A lower bound worked in full for fumaronitrile (C₄H₂N₂) with C2–C3 at 2.3 Å, (4e, 4o)

The model geometry is planar C2h, with these bond lengths in Å: C1–N1, C4–N2 1.15; C1–C2, C3–C4 1.41; C2–C3 1.34; C2–H1, C3–H2 1.08. Angles: N1–C1–C2 180°, C3–C4–N2 180°, C1–C2–C3 122°, H1–C2–C3 122°. Dihedral: C1–C2–C3–C4 180°. From there C2–C3 is set to 2.3 Å, the pieces moving rigidly. H is the Coulomb Hamiltonian of 4 electrons in the 4 natural orbitals of a ¹Ag CASSCF/6-31G solution, with 18 inner orbitals (8 ag, 1 bg, 1 au, 8 bu) kept full.

Orbitals (C2h labels; main atomic weights):
1 (ag): σ(C2–C3); C2/C3 2p 72%, C2/C3 2s 23%
2 (au): π(C2–C3); C2/C3 2p 90%, N 2p 9%
3 (bg): π*(C2–C3); C2/C3 2p 90%, N 2p 10%
4 (bu): σ*(C2–C3); C2/C3 2p 66%, C2/C3 2s 28%

With E_pq = Σ_σ a†_pσ a_qσ, and leaving out the constant energy of the nuclei and inner orbitals, H = Σ h_pq E_pq + ½ Σ (pq|rs)(E_pq E_rs − δ_qr E_ps). The integrals below, rounded to whole millihartrees (mEh), define this finite model, whose lower bounds say nothing about the continuum. Those not related to them by permutation symmetry are zero.
h₁₁ = −1701, h₂₂ = −1379, h₃₃ = −1337, h₄₄ = −1477
(11|11) = 483, (22|22) = 355, (33|33) = 372, (44|44) = 494, (11|22) = 368, (11|33) = 368, (11|44) = 478, (22|33) = 362, (22|44) = 380, (33|44) = 385
(12|12) = 29, (13|13) = 18, (14|14) = 167, (23|23) = 162, (24|24) = 24, (34|34) = 28
(12|34) = 27, (13|24) = 21, (14|23) = 131

Enclose its lowest singlet energy E by a trial state and a certificate short enough to check.

Energy bounds are rounded outwards (lower ones down, upper ones up), and floors on eigenvalues are rounded down. Gaps come from the printed energies.

The determinant Φ with occupations |2200⟩ has E₀ = 2h₁₁ + 2h₂₂ + (11|11) + (22|22) + 4(11|22) − 2(12|12) = −3908. These orthogonal functions have its spin:
E₃₂²Φ/2, with coupling to Φ (23|23) = 162, lies −2h₂₂ + 2h₃₃ − (22|22) + (33|33) − 4(11|22) + 4(11|33) + 2(12|12) − 2(13|13) = 123 above it
E₄₁²Φ/2, with coupling to Φ (14|14) = 167, lies −2h₁₁ + 2h₄₄ − (11|11) + (44|44) − 4(11|22) + 4(22|44) + 2(12|12) − 2(24|24) = 517 above it
E₃₁²E₄₂²Φ/4, with coupling to Φ 0
E₃₁E₄₂Φ, with squared norm 4 and coupling to Φ 4(13|24) − 2(14|23) = −178
On Φ and these, H − E₀ has the lower triangle [0; 162, 123; 167, 0, 517; 0, 167, 162, 630; −178, −316, −316, −178, 816]. The coefficients 1, −0.78, −0.34, 0.21, −0.09 give E ≤ −3908 − 300.069/1.8005 ≤ −4074.65. Full CI, which is numerically exact, gives E ≤ −4092.208, so the correlation energy E₀ − E is 184.208 mEh.

On 4 electrons, H is a sum over pairs of K = (h + h′)/3 + v, where h and h′ act on the pair's two electrons and v is their repulsion. A singlet has on average 3 singlet and 3 triplet pairs. Each costs at least K's lowest eigenvalue for its spin (the D condition). The normalized pair 11 has 2×(−1701)/3 + 483 = −651.0, and 12 has (−1701 − 1379)/3 + 368 ± 29. Here are K's blocks, as rounded lower triangles, each with a floor on its eigenvalues that was proved by exact elimination.
Singlet 11, 22, 33, 44: [−651.0; 29.0, −564.3; 18.0, 162.0, −519.3; 167.0, 24.0, 28.0, −490.7] ≥ −757.7
Singlet 12, 34: [−629.7; 152.0, −525.0] ≥ −738.2
Singlet 13, 24: [−626.7; 158.0, −548.0] ≥ −750.2
Singlet 14, 23: [−414.3; 48.0, −381.3] ≥ −448.6
Triplet 12, 34: [−687.7; −110.0, −581.0] ≥ −756.7
Triplet 13, 24: [−662.7; −104.0, −596.0] ≥ −738.6
Triplet 14, 23: [−748.3; 6.0, −705.3] ≥ −749.2
So E ≥ −3×757.7 − 3×756.7 = −4543.2, a gap of 245% of the correlation energy.

Holes give the Q condition. The full shell has the Fock elements F₁₁ = −1701 + 483 + 2×368 − 29 + 2×368 − 18 + 2×478 − 167 = 996, F₂₂ = −1379 + 355 + 2×368 − 29 + 2×362 − 162 + 2×380 − 24 = 981, F₃₃ = −1337 + 372 + 2×368 − 18 + 2×362 − 162 + 2×385 − 28 = 1057 and F₄₄ = −1477 + 494 + 2×478 − 167 + 2×380 − 24 + 2×385 − 28 = 1284, and the energy tr(h + F) = −1576. Its 4 holes have −F for h and the same repulsion, and form 3 singlet and 3 triplet pairs.
Singlet 11, 22, 33, 44: [−181.0; 29.0, −299.0; 18.0, 162.0, −332.7; 167.0, 24.0, 28.0, −362.0] ≥ −481.4
Singlet 12, 34: [−262.0; 152.0, −367.3] ≥ −475.6
Singlet 13, 24: [−298.3; 158.0, −351.0] ≥ −484.9
Singlet 14, 23: [−115.0; 48.0, −155.3] ≥ −187.3
Triplet 12, 34: [−320.0; −110.0, −423.3] ≥ −493.2
Triplet 13, 24: [−334.3; −104.0, −399.0] ≥ −475.6
Triplet 14, 23: [−449.0; 6.0, −479.3] ≥ −480.5
So E ≥ −1576 − 3×484.9 − 3×493.2 = −4510.3, a gap of 227%.

Subtracting squares first does better. Let γ_pq = ⟨E_pq⟩ and Γ_pq,rs = Σ_στ ⟨a†_pσ a†_qτ a_sτ a_rσ⟩ = Γ_qp,sr = Γ_rs,pq in a real state, so that ⟨H⟩ = Σ h_pq γ_pq + ½ Σ (pr|qs) Γ_pq,rs. ‖B‖² is ⟨B†B⟩ summed over any spin components, and σ_pq = a†_p σ a_q with Pauli's matrices.
s₁ = ‖E₁₄ + 0.6E₂₃ + 0.48E₃₂ + 0.36E₄₁‖² = 0.1296γ₁₁ + 0.2304γ₂₂ + 0.36γ₃₃ + γ₄₄ + 1.1296Γ₁₄,₄₁ + 0.5904Γ₂₃,₃₂ + 0.72Γ₁₁,₄₄ + 1.392Γ₁₂,₄₃ + 1.5456Γ₁₃,₄₂ + 0.576Γ₂₂,₃₃
s₂ = ‖E₁₂ + 0.57E₄₃ + 0.24E₂₁‖² = 0.0576γ₁₁ + γ₂₂ + 0.3249γ₃₃ + 1.0576Γ₁₂,₂₁ + 0.3249Γ₃₄,₄₃ + 0.48Γ₁₁,₂₂ + 1.14Γ₁₃,₂₄ + 0.2736Γ₁₄,₂₃
s₃ = ‖σ₃₃ − 0.99σ₂₂ − 0.79σ₁₁ + 0.78σ₄₄‖² = 1.8723γ₁₁ + 2.9403γ₂₂ + 3γ₃₃ + 1.8252γ₄₄ − 1.8723Γ₁₁,₁₁ − 1.5642Γ₁₂,₁₂ − 3.1284Γ₁₂,₂₁ + 1.58Γ₁₃,₁₃ + 3.16Γ₁₃,₃₁ + 1.2324Γ₁₄,₁₄ + 2.4648Γ₁₄,₄₁ − 2.9403Γ₂₂,₂₂ + 1.98Γ₂₃,₂₃ + 3.96Γ₂₃,₃₂ + 1.5444Γ₂₄,₂₄ + 3.0888Γ₂₄,₄₂ − 3Γ₃₃,₃₃ − 1.56Γ₃₄,₃₄ − 3.12Γ₃₄,₄₃ − 1.8252Γ₄₄,₄₄
s₄ = ‖E₂₂ − 0.98E₁₁ + 0.93E₃₃ − 0.62E₄₄‖² = 0.9604γ₁₁ + γ₂₂ + 0.8649γ₃₃ + 0.3844γ₄₄ + 0.9604Γ₁₁,₁₁ − 1.96Γ₁₂,₁₂ − 1.8228Γ₁₃,₁₃ + 1.2152Γ₁₄,₁₄ + Γ₂₂,₂₂ + 1.86Γ₂₃,₂₃ − 1.24Γ₂₄,₂₄ + 0.8649Γ₃₃,₃₃ − 1.1532Γ₃₄,₃₄ + 0.3844Γ₄₄,₄₄

In ⟨H⟩ − 160.7s₁ − 34s₂ − 3.4s₃ − 5s₄, these coefficients change:
γ₁₁: −1701 − 0.1296×160.7 − 0.0576×34 − 1.8723×3.4 − 0.9604×5 ≈ −1734.95
γ₂₂: −1379 − 0.2304×160.7 − 34 − 2.9403×3.4 − 5 ≈ −1465.02
γ₃₃: −1337 − 0.36×160.7 − 0.3249×34 − 3×3.4 − 0.8649×5 ≈ −1420.42
γ₄₄: −1477 − 160.7 − 1.8252×3.4 − 0.3844×5 ≈ −1645.83
Γ₁₁,₁₁: 241.5 + 1.8723×3.4 − 0.9604×5 ≈ 243.06
Γ₁₂,₁₂: 368 + 1.5642×3.4 + 1.96×5 ≈ 383.12
Γ₁₂,₂₁: 29 − 1.0576×34 + 3.1284×3.4 ≈ 3.68
Γ₁₃,₁₃: 368 − 1.58×3.4 + 1.8228×5 ≈ 371.74
Γ₁₃,₃₁: 18 − 3.16×3.4 ≈ 7.26
Γ₁₄,₁₄: 478 − 1.2324×3.4 − 1.2152×5 ≈ 467.73
Γ₁₄,₄₁: 167 − 1.1296×160.7 − 2.4648×3.4 ≈ −22.91
Γ₂₂,₂₂: 177.5 + 2.9403×3.4 − 5 ≈ 182.5
Γ₂₃,₂₃: 362 − 1.98×3.4 − 1.86×5 ≈ 345.97
Γ₂₃,₃₂: 162 − 0.5904×160.7 − 3.96×3.4 ≈ 53.66
Γ₂₄,₂₄: 380 − 1.5444×3.4 + 1.24×5 ≈ 380.95
Γ₂₄,₄₂: 24 − 3.0888×3.4 ≈ 13.5
Γ₃₃,₃₃: 186 + 3×3.4 − 0.8649×5 ≈ 191.88
Γ₃₄,₃₄: 385 + 1.56×3.4 + 1.1532×5 = 396.07
Γ₃₄,₄₃: 28 − 0.3249×34 + 3.12×3.4 ≈ 27.56
Γ₄₄,₄₄: 247 + 1.8252×3.4 − 0.3844×5 ≈ 251.28
Γ₁₁,₂₂: 29 − 0.48×34 = 12.68
Γ₁₁,₄₄: 167 − 0.72×160.7 ≈ 51.3
Γ₁₂,₄₃: 262 − 1.392×160.7 ≈ 38.31
Γ₁₃,₂₄: 54 − 1.14×34 = 15.24
Γ₁₃,₄₂: 262 − 1.5456×160.7 ≈ 13.62
Γ₁₄,₂₃: 54 − 0.2736×34 ≈ 44.7
Γ₂₂,₃₃: 162 − 0.576×160.7 ≈ 69.44
Sharing each, unrounded, among its equal moments gives new integrals, and a new K.
Singlet 11, 22, 33, 44: [−670.51; 12.68, −611.69; 18.00, 69.44, −563.20; 51.30, 24.00, 28.00, −594.65] ≥ −696.51
Singlet 12, 34: [−679.86; 40.15, −598.45] ≥ −696.34
Singlet 13, 24: [−672.79; 14.43, −642.50] ≥ −678.57
Singlet 14, 23: [−682.10; 43.35, −562.19] ≥ −696.14
Triplet 12, 34: [−687.22; 1.85, −653.57] ≥ −687.33
Triplet 13, 24: [−687.31; 0.81, −669.50] ≥ −687.35
Triplet 14, 23: [−636.29; 1.35, −669.51] ≥ −669.57
So E ≥ −3×696.51 − 3×687.35 = −4151.58, a gap of 32%, and with the short trial state −4151.58 ≤ E ≤ −4074.65.

What each square buys, with the weights optimized afresh each time:
square | E ≥ with those up to it | E ≥ with all but it
s₁ | −4203.6 | −4515
s₂ | −4163.7 | −4203.6
s₃ | −4162.0 | −4163.5
s₄ | −4151.3 | −4162.0

A semidefinite program over all squares of aa, a†a† and a†a (DQG) certifies −4096.62 (a gap of 2.4%, in 0.02 s). Adding T1 and T2′, the sums of two squares of cubic operators whose three-electron terms cancel, gives −4092.610 (a gap of 0.22%, in 0.04 s).